Raising a lower bound with T1 and T2 operators, a few at a time: 6 electrons in 5 orbitals of diazomethane with its C–H5 bond stretched to 1.90 Å

Diazomethane (CH₂N₂, SMILES C=[N+]=[N-], with its heavy atoms numbered from the left), with its C–H5 bond stretched from 1.07 to 1.90 Å. Bond lengths in Å: N2–N3 1.13; C–H4 1.07. We keep 6 electrons in 5 localized RHF/cc-pVDZ orbitals, and freeze the other 16. Filled in the mean field: 1 = σ(C–H4), 2 = π(N2–N3), 3 = σ(C–H5). Empty: 4 = σ*(C–H5), 5 = σ*(C–H4).

Let a_p and b_p remove an up and a down electron from orbital p, and E_pq = a_p†a_q + b_p†b_q. Then H = Σ h_pq E_pq + ½ Σ (pq|rs) (E_pq E_rs − δ_qr E_ps) is defined by these rounded integrals, with h_pq = h_qp and (pq|rs) = (qp|rs) = (rs|pq). Any others are set to zero. That can drop small repulsion integrals. With that and the rounding, this H is only a model of the active space. Energies are in millihartree.
h11 = −2554, h22 = −1948, h33 = −1993, h44 = −1774, h55 = −1593, h13 = −60, h14 = −10, h15 = −193, h34 = −306, h35 = −17, h45 = −37
(11|11) = 703, (11|22) = 221, (11|33) = 337, (11|44) = 363, (11|55) = 642, (22|22) = 579, (22|33) = 204, (22|44) = 209, (22|55) = 217, (33|33) = 474, (33|44) = 484, (33|55) = 328, (44|44) = 528, (44|55) = 355, (55|55) = 645
(12|12) = 4, (13|13) = 19, (14|14) = 22, (15|15) = 147, (23|23) = 2, (24|24) = 2, (25|25) = 2, (34|34) = 160, (35|35) = 17, (45|45) = 18
(11|13) = −17, (11|14) = −22, (11|15) = 25, (11|34) = 118, (11|35) = 36, (11|45) = −5, (22|13) = −6, (22|14) = −5, (22|15) = 26, (22|34) = 42, (22|35) = −9, (22|45) = −16, (33|13) = 31, (33|14) = 26, (33|15) = 60, (33|34) = 6, (33|35) = −14, (33|45) = −2, (44|13) = 28, (44|14) = 24, (44|15) = 78, (44|34) = 5, (44|35) = −16, (44|45) = −8, (55|13) = −19, (55|14) = −20, (55|15) = −7, (55|34) = 115, (55|35) = 34, (55|45) = −8
(12|25) = 2, (13|14) = 19, (13|15) = 23, (13|34) = 9, (13|35) = 2, (13|45) = 8, (14|15) = 12, (14|34) = 6, (14|35) = 4, (14|45) = 11, (15|34) = 40, (15|35) = −19, (15|45) = −16, (23|24) = 2, (34|35) = 5, (34|45) = −17, (35|45) = 14

E₀ is the lowest energy of this finite-basis H for 6 electrons with total spin 0. ⟨H⟩ is linear in the moments γ_pq = ⟨E_pq⟩ and Γ(pq|rs) = ⟨E_pq E_rs⟩ − δ_qr γ_ps, the spin-free one- and two-electron reduced density matrices (RDMs). As H is real, we can take the state to be real, with γ_pq = γ_qp and Γ(pq|rs) = Γ(rs|pq) = Γ(qp|sr). Minimizing ⟨H⟩ over all values of the moments that meet a chosen set of necessary conditions is a semidefinite program, and gives a lower bound (the variational 2-RDM method, or bootstrap).

Our operators are the excitations E_pq, the triplet excitations M_pq = √6 b_p†a_q, the singlet pairs S_pq = b_q a_p + b_p a_q, the triplet pairs T_pq = √6 a_q a_p, the hole pairs S† and T†, and c_p = √2 a_p and c†. The square roots only clear fractions. Averaging a state over all directions of its spin leaves γ and Γ unchanged, so we always do so, for trial states too. Then γ and Γ determine the averages of our operators' products, through ⟨a_p†a_q⟩ = γ_pq/2, ⟨a_p†b_r†b_s a_q⟩ = [2Γ(pq|rs) + Γ(ps|rq)]/6 and ⟨a_p†a_r†a_s a_q⟩ = [Γ(pq|rs) − Γ(ps|rq)]/6, and the same with a and b exchanged.

The N-representability conditions that we impose are:
- Sum rules, two for the number of electrons and one for the total spin: Σ γ_pp = 6, Σ_r Γ(pq|rr) = 5γ_pq and Σ_r Γ(pr|rq) = −γ_pq.
- The square O†O has ⟨O†O⟩ ≥ 0 for every real combination O of the operators in a chosen basis, so that their moment matrix ⟨A†B⟩ is positive semidefinite. It has a block for each type of operator, and the constant 1 counts as type E. Complete blocks give the P (S, T), Q (S†, T†) and G (E, M) conditions.

For a cubic operator O, the three-body terms cancel in the anticommutator {O†, O} = O†O + OO†, which we take as its square. So ⟨{O†, O}⟩ ≥ 0 is one more condition on the same moments (Erdahl). Cubic operators in the basis get blocks of their own, with entries ⟨{A†, B}⟩. The blocks Ec and Ma hold the products E_pq c_r (spin 1/2) and M_pq a_r (spin 3/2), and if complete they give the T2 condition. Sc and Ta hold S_pq c_r (spin 1/2) and T_pq a_r (spin 3/2), and give T1. Not all are independent, as S_pq c_r + S_qr c_p + S_rp c_q = 0. As in the T2′ condition, block Ec can also take linear operators L′ and L″, through ⟨(O + L′)†(O + L′) + (O + L″)(O + L″)†⟩ ≥ 0. We still write this as ⟨{O†, O}⟩, counting L′ and L″ among O's terms and marking them, as in c1′ and c1″.

This H is small enough to diagonalize, so we do that first. To make a trial state, we take the main kets of the exact lowest state, and optimize and round their amplitudes. This trial state, which we don't normalize, gives an upper bound. In its kets, pq creates the singlet pair a_p†b_q† + a_q†b_p†, and pp creates a_p†b_p†.
ψ = 1000|11 22 33⟩ − 250|11 22 44⟩ − 81|22 33 55⟩ − 26|11 22 45⟩ + 21|22 44 55⟩ − 19|15 22 34⟩ − 14|13 22 55⟩ − 11|22 33 45⟩ − 10|22 33 44⟩ − 9|11 22 55⟩ − 7|14 22 33⟩ − 4|14 22 35⟩ + 4|14 22 55⟩ + 4|15 22 44⟩ + 4|22 35 44⟩ − 3|15 22 33⟩
Its energy is U ≈ −8291.908, and its correlation energy, counted from its first ket, is 56. The orbitals hold 1.98, 2.00, 1.88, 0.12 and 0.02 electrons. By the gap we mean U minus the lower bound, and by a gain or loss a rise or fall of the lower bound. We also use E₀ to judge our progress and decide when to stop.

We start with every linear and quadratic operator in the basis. The bound is then −8292.637.

At each step we look for single operators or small groups that would rule out the current minimizer, and shortlist them, mainly by cheap estimates that use ψ. We try each candidate by solving again, and keep the one that raises the bound most per operator. Those that we show or work through are picked afterwards: the winner, and a sample that favours large gains and violations. Choices are made before rounding, and ties or very near ties are broken arbitrarily. Gains, losses and computed bounds follow from the rounded gaps, so a very small gain or loss shows as zero. Moments, matrix entries, weights and other diagnostics are each rounded from unrounded values, so they can disagree in the last digits, or show as zero when small. Numbers are computed in floating point unless they are called proved. Proved bounds are rounded outwards, and the windows between them come from the printed numbers, as do percentages. By the minimizer we mean the optimal moments, taken near their analytic centre if they aren't unique.

The dual solution is a certificate: it writes ⟨H⟩ as the bound plus nonnegative terms, such as weighted squares. A term's slack is its value in ψ, so the slacks add up to the gap and show where the bound, or ψ, falls short. In a tight certificate, an operator's square can therefore have a large weight only if the operator nearly annihilates ψ. A certificate's split into squares isn't unique, so squares that we quote in different places can come from different splits.

Step 1. The gap is 0.729. We try 22 candidates, and show 4.
Slack in each block or other part of the certificate, leaving out any that rounds to zero: E 0.46, M 0.13, S 0.05, S† 0.07, T† 0.02.
Gains from some candidates: M11a5 and M44a5 → 0.010; M13a4, M13a5, M31a5, M33a4 and M43a5 → 0.157; S11c4, S11c5, S13c5 and S33c4 → 0.064; S14c3 → 0.009.
A larger group can help where its members can't. So when progress is slow, we may also add many of a block's operators at once, and repeatedly drop those that the certificate needs least. Of the groups along the way that are small enough for one step (never over 14) and keep over 15% of the gain that the pruning starts with, we take the one that gains most per operator. Blocks that are hardly violated or lack fewer than four operators are left out. A dash means that the operators added gain too little to be worth pruning, or that pruning left no such group. In block Ec the pruning starts from only 64 of the missing operators.
block | lowest eigenvalue if complete | missing operators | gain from all | group left by pruning | its gain | per operator
Ec | −0.0085 | 135 | 0.712 | E11c5, E13c5, E14c1, E15c3, E22c4, E31c4, E33c4, E34c1, E34c3, E41c3, E53c3, E54c5, E55c4, c5″ | 0.127 | 0.0091
Ma | −0.0074 | 50 | 0.670 | M11a3, M14a5, M33a4, M34a5, M41a3, M41a4, M41a5, M43a5, M51a4, M53a5, M54a5 | 0.515 | 0.047
Sc | −0.0082 | 50 | 0.670 | S11c3, S11c5, S15c4, S34c5, S35c1, S44c1, S44c3, S44c5, S45c1, S55c1, S55c4 | 0.474 | 0.043
We keep M11a3, M14a5, M33a4, M34a5, M41a3, M41a4, M41a5, M43a5, M51a4, M53a5 and M54a5.

If a square averages to −v at the minimizer, forcing it up to zero should raise the bound by about kv²/2, where k is its stiffness. A new operator often gains more than that, since it allows other squares too. One extra solve gives the stiffness of every square: 1/k = gᵀ(∇²Φ)⁻¹g, where g is the gradient of that average with respect to the independent moments, and Φ = −μ Σ log det is the interior-point solver's barrier, summed over the blocks and scalar inequalities, at the central path's point with μ = gap/200.

Step 2. The gap is 0.214. We try 22 candidates, and show 9.
Terms with most slack, taking at most one from each block: the square of E15 + 0.51 E34 − 0.32 E35 + 0.25 E44 + … with weight 171 has 0.06; the square of M34 − 0.66 M15 + 0.41 M35 + 0.33 M44 + … with weight 25 has 0.032; the square of S11† + 0.13 S22† + 0.12 S13† + 0.1 S33† + … with weight 127 has 0.018.
(a) The minimizer has Γ(45|54) = 0.0008 (0.0004 in ψ; coefficient 18 in ⟨H⟩, counting every term with this moment) and Γ(34|45) = 0.0010 (0.0005 in ψ; coefficient −34 in ⟨H⟩). For A = M44a5, B = M33a4, C = M53a5 and D = M41a3,
⟨{A†, A}⟩ = 3γ44 − 3Γ(44|44) − Γ(44|55) − 2Γ(45|54) = 0.00227
⟨{A†, B}⟩ = Γ(33|45) + 2Γ(34|53) = −0.00095, ⟨{B†, B}⟩ = 3γ33 − 3Γ(33|33) − Γ(33|44) − 2Γ(34|43) = 0.00116
⟨{A†, C}⟩ = −2Γ(34|45) − Γ(35|44) = −0.00233, ⟨{B†, C}⟩ = −Γ(34|55) − 2Γ(35|54) = −0.00025, ⟨{C†, C}⟩ = 3γ55 − Γ(33|55) − 2Γ(35|53) − 3Γ(55|55) = 0.0092
⟨{A†, D}⟩ = Γ(14|35) − Γ(15|34) = 0.0871, ⟨{B†, D}⟩ = 3Γ(14|34) = 0.002, ⟨{C†, D}⟩ = Γ(14|55) + 2Γ(15|54) = 0.000, ⟨{D†, D}⟩ = 3γ44 + Γ(11|33) − 2Γ(11|44) − Γ(13|31) − Γ(14|41) − 2Γ(33|44) − Γ(34|43) = 5.59
So O = A + 0.7B + 0.3C − 0.02D has ⟨{O†, O}⟩ = −0.00047, against 0.00088 in ψ.
Adding M44a5 would give the enlarged matrix the lowest eigenvalue −0.0015, whose eigenvector's square has stiffness 17000, which suggests a gain of 0.019. It gains 0.026.
(b) The minimizer has Γ(45|54) = 0.0008 (0.0004 in ψ; coefficient 18 in ⟨H⟩) and Γ(34|45) = 0.0010 (0.0005 in ψ; coefficient −34 in ⟨H⟩). For A = M44a5, B = M43a4 and C = M31a4,
⟨{A†, A}⟩ = 3γ44 − 3Γ(44|44) − Γ(44|55) − 2Γ(45|54) = 0.00227
⟨{A†, B}⟩ = 2Γ(34|45) + Γ(35|44) = 0.00233, ⟨{B†, B}⟩ = 3γ44 − Γ(33|44) − 2Γ(34|43) − 3Γ(44|44) = 0.0053
⟨{A†, C}⟩ = Γ(13|45) + 2Γ(15|43) = 0.0284, ⟨{B†, C}⟩ = −3Γ(13|43) = 0.010, ⟨{C†, C}⟩ = 3γ33 − 2Γ(11|33) + Γ(11|44) − Γ(13|31) − Γ(14|41) − 2Γ(33|44) − Γ(34|43) = 0.39
So O = A − 0.3B − 0.06C has ⟨{O†, O}⟩ = −0.00030, against 0.0011 in ψ.
Adding M31a4, M43a4 and M44a5 would give eigenvalue −0.0022 and stiffness 8800, so we expect 0.021. They gain 0.059, and separately they gain 0.006, 0.006 and 0.026.
Gains from other candidates: M11a5 → 0.024; M21a2 → 0.006; M22a3 → 0.006; M31a3 → 0.021; M31a4 → 0.006; M33a5 → 0.011; M53a4 → 0.008.
We keep M44a5, which takes two electrons from σ*(C–H5) and σ*(C–H4) and puts one into σ*(C–H5).

Step 3. The gap is 0.188. We try 22 candidates, and show 10.
(a) The minimizer has Γ(15|43) = 0.0210 (0.0203 in ψ; coefficient 80 in ⟨H⟩). For A = M31a3, B = M43a5 and C = M34a5,
⟨{A†, A}⟩ = 3γ33 − Γ(11|33) − 2Γ(13|31) − 3Γ(33|33) = 0.00207
⟨{A†, B}⟩ = Γ(13|45) + 2Γ(15|43) = 0.0285, ⟨{B†, B}⟩ = 3γ44 − 2Γ(33|44) + Γ(33|55) − Γ(34|43) − Γ(35|53) − 2Γ(44|55) − Γ(45|54) = 0.390
⟨{A†, C}⟩ = Γ(14|35) − Γ(15|34) = 0.087, ⟨{B†, C}⟩ = −3Γ(34|34) = 1.409, ⟨{C†, C}⟩ = 3γ33 − 2Γ(33|44) − 2Γ(33|55) − Γ(34|43) − Γ(35|53) + Γ(44|55) − Γ(45|54) = 5.59
So O = A − 0.18B + 0.03C has ⟨{O†, O}⟩ = −0.00052, against 0.00013 in ψ.
Adding M31a3 would give eigenvalue −0.0010 and stiffness 82000, so we expect 0.041. It gains 0.022.
(b) The minimizer has Γ(33|55) = 0.0278 (0.0268 in ψ) and Γ(45|54) = 0.0008 (0.0004 in ψ; coefficient 18 in ⟨H⟩). For A = M44a5, B = M31a5, C = M54a5 and D = M41a3,
⟨{A†, A}⟩ = 3γ44 − 3Γ(44|44) − Γ(44|55) − 2Γ(45|54) = 0.00239
⟨{A†, B}⟩ = −Γ(13|44) − 2Γ(14|43) = 0.00119, ⟨{B†, B}⟩ = 3γ33 − 2Γ(11|33) + Γ(11|55) − Γ(13|31) − Γ(15|51) − 2Γ(33|55) − Γ(35|53) = 0.00592
⟨{A†, C}⟩ = 3γ45 − 3Γ(44|45) − 3Γ(45|55) = 0.00066, ⟨{B†, C}⟩ = −Γ(13|54) − 2Γ(14|53) = 0.00164, ⟨{C†, C}⟩ = 3γ55 − Γ(44|55) − 2Γ(45|54) − 3Γ(55|55) = 0.00282
⟨{A†, D}⟩ = Γ(14|35) − Γ(15|34) = 0.0874, ⟨{B†, D}⟩ = −3Γ(34|35) = 0.1416, ⟨{C†, D}⟩ = 0, ⟨{D†, D}⟩ = 3γ44 + Γ(11|33) − 2Γ(11|44) − Γ(13|31) − Γ(14|41) − 2Γ(33|44) − Γ(34|43) = 5.59
So O = A + 0.81B − 0.7C − 0.04D has ⟨{O†, O}⟩ = −0.00042, against 0.00088 in ψ.
Adding M31a5 would give eigenvalue −0.0010 and stiffness 82000, so we expect 0.041. It gains 0.044.
Gains from other candidates: M11a5 → 0.025; M21a2 → 0.006; M22a3 → 0.005; M22a4 → 0.002; M31a4, M33a5 and M51a3 → 0.056; M43a4 → 0.005; M51a5 → 0.021; M53a4 → 0.016.
We keep M31a5, which takes two electrons from σ(C–H4) and σ*(C–H4) and puts one into σ(C–H5). To see why M31a5 and M41a3 go together, note that M31a5|11 22 45⟩ = −M41a3|11 22 33⟩. These kets have amplitudes −26 and 1000 in ψ, so they cancel in M31a5 − 0.026 M41a3. Its square averages to 0.0021 in ψ, against 0.0058 for M31a5 alone. The new certificate has M31a5 in the square of M44a5 + 0.96 M31a5 − 0.7 M41a5 − 0.63 M54a5 + …, with weight 29.

Step 4. The gap is 0.144. We try 21 candidates.
As a check, we then solve for each operator not yet in block Ma, with these gains: M11a2 → 0.000; M11a4 → 0.001; M11a5 → 0.004; M12a3 → 0.000; M12a4 → 0.000; M12a5 → 0.000; M13a4 → 0.010; M13a5 → 0.015; M21a2 → 0.002; M21a3 → 0.000; M21a4 → 0.000; M21a5 → 0.000; M22a3 → 0.001; M22a4 → 0.001; M22a5 → 0.001; M23a4 → 0.000; M23a5 → 0.000; M24a5 → 0.000; M31a2 → 0.000; M31a3 → 0.031; M31a4 → 0.014; M32a3 → 0.000; M32a4 → 0.000; M32a5 → 0.000; M33a5 → 0.003; M41a2 → 0.000; M42a3 → 0.000; M42a4 → 0.000; M42a5 → 0.000; M43a4 → 0.001; M51a2 → 0.000; M51a3 → 0.008; M51a5 → 0.031; M52a3 → 0.000; M52a4 → 0.000; M52a5 → 0.000; M53a4 → 0.036.
The best of these is also the best of our candidates. We keep M53a4, which takes two electrons from σ(C–H5) and σ*(C–H5) and puts one into σ*(C–H4). Since M53a4 takes an electron from the nearly empty σ*(C–H5), and its adjoint takes an electron from the nearly empty σ*(C–H4), both nearly annihilate ψ, and its square averages to only 0.0025 there. The new certificate has M53a4 in the square of M53a4 + 0.97 M11a3 + 0.92 M33a4 − 0.06 M43a5 + …, with weight 16, and its cross terms with M53a4 supply 6.2 of the coefficient 18 of Γ(45|45) in ⟨H⟩.

Step 5. The gap is 0.108. We try 22 candidates, and show 7.
Slack by part: E 0.042, M 0.022, S 0.002, S† 0.022, T† 0.002, Ma 0.018.
For A = M31a3, B = M43a5, C = M34a5 and D = M13a5,
⟨{A†, A}⟩ = 3γ33 − Γ(11|33) − 2Γ(13|31) − 3Γ(33|33) = 0.00232
⟨{A†, B}⟩ = Γ(13|45) + 2Γ(15|43) = 0.02805, ⟨{B†, B}⟩ = 3γ44 − 2Γ(33|44) + Γ(33|55) − Γ(34|43) − Γ(35|53) − 2Γ(44|55) − Γ(45|54) = 0.3892
⟨{A†, C}⟩ = Γ(14|35) − Γ(15|34) = 0.0866, ⟨{B†, C}⟩ = −3Γ(34|34) = 1.409, ⟨{C†, C}⟩ = 3γ33 − 2Γ(33|44) − 2Γ(33|55) − Γ(34|43) − Γ(35|53) + Γ(44|55) − Γ(45|54) = 5.59
⟨{A†, D}⟩ = 3Γ(13|15) = −0.0094, ⟨{B†, D}⟩ = 3γ14 − Γ(13|34) − 2Γ(14|33) − 2Γ(14|55) − Γ(15|54) = 0.001, ⟨{C†, D}⟩ = −3Γ(13|43) = 0.01, ⟨{D†, D}⟩ = 3γ11 − 2Γ(11|33) − 2Γ(11|55) − Γ(13|31) − Γ(15|51) + Γ(33|55) − Γ(35|53) = 0.39
So O = A − 0.18B + 0.03C + 0.02D has ⟨{O†, O}⟩ = −0.00037, against 0.000069 in ψ.
Adding M13a5 and M31a3 would give eigenvalue −0.00088 and stiffness 59000, so we expect 0.023. They gain 0.026, and separately they gain 0.015 and 0.007.
Other candidates:
add | lowest eigenvector of the enlarged matrix | eigenvalue −v | eigenvector's square in ψ | k | kv²/2 | gain
M13a4, M13a5 | 0.6 M41a4 − 0.5 M54a5 − 0.4 M13a4 − 0.2 M53a4 + … | −0.00056 | 0.000072 | 78000 | 0.012 | 0.027
M13a4, M13a5, M31a3 | 0.7 M31a3 − 0.4 M41a4 + 0.4 M54a5 + 0.3 M13a4 + … | −0.0012 | 0.00006 | 41000 | 0.030 | 0.035
M13a5 | 0.6 M53a5 + 0.6 M11a3 − 0.4 M41a4 + 0.06 M13a5 + … | −0.00025 | 0.00021 | 280000 | 0.009 | 0.015
M21a2 | 0.7 M41a4 + 0.6 M21a2 − 0.2 M41a5 + 0.2 M43a5 + … | −0.00025 | 0.000008 | 420000 | 0.013 | 0.006
M31a3 | 0.8 M31a3 − 0.5 M41a4 − 0.3 M43a5 + 0.2 M41a5 + … | −0.00046 | 0.000046 | 74000 | 0.008 | 0.007
M51a5 | 0.8 M51a5 − 0.3 M41a5 + 0.3 M44a5 + 0.3 M33a4 + … | −0.00012 | 0.000069 | 240000 | 0.002 | 0.004
We keep M13a5, which takes two electrons from σ(C–H5) and σ*(C–H4) and puts one into σ(C–H4).

Step 6. The gap is 0.093. We try 20 candidates, and show 6.
Terms with most slack: the square of E15 + 0.38 E34 + 0.22 E44 − 0.67 + … with weight 161 has 0.030; the square of S33† + 0.85 S11† + 0.74 S13† + 0.26 S44† + … with weight 35 has 0.013; the square of M15 − 0.36 M34 − 0.19 M14 + 0.11 M11 + … with weight 119 has 0.012.
add | eigenvector | −v | in ψ | k | kv²/2 | gain
M11a4, M13a4, M31a3 | 0.7 M31a3 + 0.5 M13a4 − 0.3 M41a4 + 0.3 M11a4 + … | −0.0011 | 0.00009 | 30000 | 0.018 | 0.021
M13a4 | 0.6 M41a4 − 0.4 M13a4 − 0.4 M54a5 + 0.2 M53a5 + … | −0.00046 | 0.00010 | 77000 | 0.008 | 0.012
M13a4, M31a3 | 0.7 M31a3 + 0.4 M13a4 + 0.3 M54a5 − 0.3 M41a4 + … | −0.0010 | 0.00010 | 39000 | 0.020 | 0.020
M31a3 | 0.9 M31a3 − 0.3 M41a4 − 0.2 M43a5 + 0.2 M54a5 + … | −0.00049 | 0.000070 | 43000 | 0.005 | 0.011
M31a4 | 0.7 M33a4 − 0.5 M44a5 − 0.3 M54a5 + 0.2 M31a4 + … | −0.00021 | 0.000029 | 170000 | 0.004 | 0.007
M51a3 | 0.7 M54a5 + 0.6 M53a4 + 0.3 M53a5 − 0.012 M51a3 + … | −0.00016 | 0.000047 | 110000 | 0.001 | 0.004
We keep M13a4, which takes two electrons from σ(C–H5) and σ*(C–H5) and puts one into σ(C–H4). Since M13a4 puts an electron into the nearly full σ(C–H4), and its adjoint puts an electron into the nearly full σ(C–H5), both nearly annihilate ψ, and its square averages to only 0.0056 there. The new certificate has M13a4 in the square of M41a5 + 0.55 M53a5 − 0.32 M54a5 − 0.25 M13a4 + …, with weight 67.

Step 7. The gap is 0.081. We try 15 candidates, and show 7.
Slack by part: E 0.032, M 0.015, S 0.002, S† 0.013, T† 0.001, Ma 0.018.
add | eigenvector | −v | in ψ | k | kv²/2 | gain
M11a5 | 0.7 M11a5 − 0.5 M44a5 − 0.3 M13a4 + 0.3 M53a5 + … | −0.00026 | 0.000034 | 120000 | 0.004 | 0.009
M21a2 | 0.7 M41a4 + 0.6 M21a2 − 0.2 M11a3 + 0.2 M43a5 + … | −0.00018 | 0.000015 | 300000 | 0.005 | 0.005
M22a5 | 0.7 M44a5 + 0.4 M22a5 + 0.4 M31a5 + 0.3 M33a4 + … | −0.00011 | 0.000021 | 470000 | 0.003 | 0.004
M31a3 | 0.8 M31a3 − 0.3 M41a4 − 0.2 M43a5 − 0.2 M33a4 + … | −0.00052 | 0.000034 | 49000 | 0.007 | 0.008
M31a4 | 0.7 M33a4 − 0.4 M44a5 − 0.3 M54a5 + 0.2 M31a4 + … | −0.00022 | 0.000016 | 180000 | 0.004 | 0.006
M51a3 | 0.5 M13a4 − 0.5 M54a5 − 0.4 M53a5 + 0.019 M51a3 + … | −0.00031 | 0.000040 | 140000 | 0.007 | 0.010
M51a5 | 0.8 M51a5 − 0.3 M31a5 + 0.3 M53a5 + 0.3 M11a3 + … | −0.00033 | 0.000020 | 130000 | 0.007 | 0.008
We keep M51a3, which takes two electrons from σ(C–H4) and σ(C–H5) and puts one into σ*(C–H4). Note that M54a5|15 22 34⟩ = −M51a3|11 22 33⟩ and M54a5|14 22 35⟩ = M51a3|11 22 33⟩. In ψ, |15 22 34⟩, |14 22 35⟩ and |11 22 33⟩ have amplitudes −19, −4 and 1000, so they cancel in M54a5 − 0.015 M51a3. Its square averages to 0.0014 in ψ, against 0.0027 for M54a5 alone.

Step 8. The gap is 0.071. We try 13 candidates, and show 7.
add | eigenvector | −v | in ψ | k | kv²/2 | gain
M11a4 | 0.7 M44a5 − 0.6 M11a4 + 0.2 M53a4 + 0.2 M41a4 + … | −0.000036 | 0.0000042 | 850000 | 0.001 | 0.002
M33a5 | 0.6 M33a5 − 0.5 M33a4 + 0.4 M11a3 − 0.3 M13a4 + … | −0.00028 | 0.000035 | 130000 | 0.005 | 0.007
M21a2 | 0.8 M41a4 + 0.5 M21a2 + 0.2 M43a5 − 0.1 M53a5 + … | −0.00022 | 0.000008 | 270000 | 0.007 | 0.007
M22a3 | 0.6 M33a4 + 0.6 M53a4 + 0.4 M11a3 + 0.2 M22a3 + … | −0.000018 | 0.000034 | 890000 | <0.001 | 0.001
M22a4 | 0.6 M44a5 + 0.6 M22a4 + 0.3 M31a5 + 0.3 M33a4 + … | −0.000033 | 0.0000035 | 980000 | 0.001 | 0.002
M22a5 | 0.7 M44a5 + 0.5 M22a5 + 0.3 M33a4 − 0.2 M54a5 + … | −0.00017 | 0.000012 | 420000 | 0.006 | 0.007
M31a3 | 0.8 M31a3 − 0.4 M41a4 − 0.2 M43a5 + 0.2 M31a5 + … | −0.00049 | 0.000034 | 40000 | 0.005 | 0.006
We keep M33a5, which takes two electrons from σ(C–H5) and σ*(C–H4) and puts one into σ(C–H5).

With 18 operators added, the bound is −8291.972 and the gap is 0.064. We stop here, because little is left to gain in this way.

To judge what completing one block would gain, we can add up kv²/2 over the negative eigenvectors that it would have at the last minimizer:
block | lowest eigenvalue | Σ kv²/2 | gain
Ec | −0.0011 | 0.047 | 0.047
Ma | −0.00012 | 0.002 | 0.005
Sc | −0.00011 | 0.003 | 0.005
Ta | 0 | 0 | 0.000
Completing every cubic block would leave a gap of 0.017.

To see which of the first 7 choices still matter, we take each out of the final basis in turn:
operators | gain when added | loss if removed now
M11a3, M14a5, M33a4, M34a5, M41a3, M41a4, M41a5, M43a5, M51a4, M53a5, M54a5 | 0.515 | 0.553
M44a5 | 0.026 | 0.005
M31a5 | 0.044 | 0.008
M53a4 | 0.036 | 0.036
M13a5 | 0.015 | 0.016
M13a4 | 0.012 | 0.018
M51a3 | 0.010 | 0.015

The sum-of-squares certificate for the conditions that we chose, rounded to rational numbers and verified in exact arithmetic, proves E₀ ≥ −8291.973. These are some of its main squares:
weight | operator | slack
85 | S33† + 0.59 S13† + 0.25 S44† + 0.12 S15† + … | 0.011
126 | M41a5 − 0.38 M53a4 − 0.32 M33a4 + 0.28 M53a5 + … | 0.006
89 | M41a4 − 0.66 M11a3 − 0.51 M53a5 − 0.33 M33a4 + … | 0.004
54 | M54a5 + 0.9 M11a3 + 0.49 M33a5 − 0.42 M53a5 + … | 0.004
40 | M31a5 + 0.83 M44a5 + 0.27 M53a5 + 0.23 M53a4 + … | 0.001
24 | M13a4 − 0.8 M53a4 − 0.63 M33a5 − 0.44 M53a5 + … | 0.001
Note that S33†|11 22 44⟩ = S44†|11 22 33⟩. These kets have amplitudes −250 and 1000 in ψ, so they cancel in S33† + 0.25 S44†. Its square averages to 0.0057 in ψ, against 0.24 for S33† alone.

With the trial state, we have proved −8291.973 ≤ E₀ ≤ −8291.908, a window of 0.065, or 0.12% of ψ's correlation energy. Our earlier diagonalization gave E₀ ≈ −8291.925, so the lower bound is off by 0.048 and the upper by 0.017.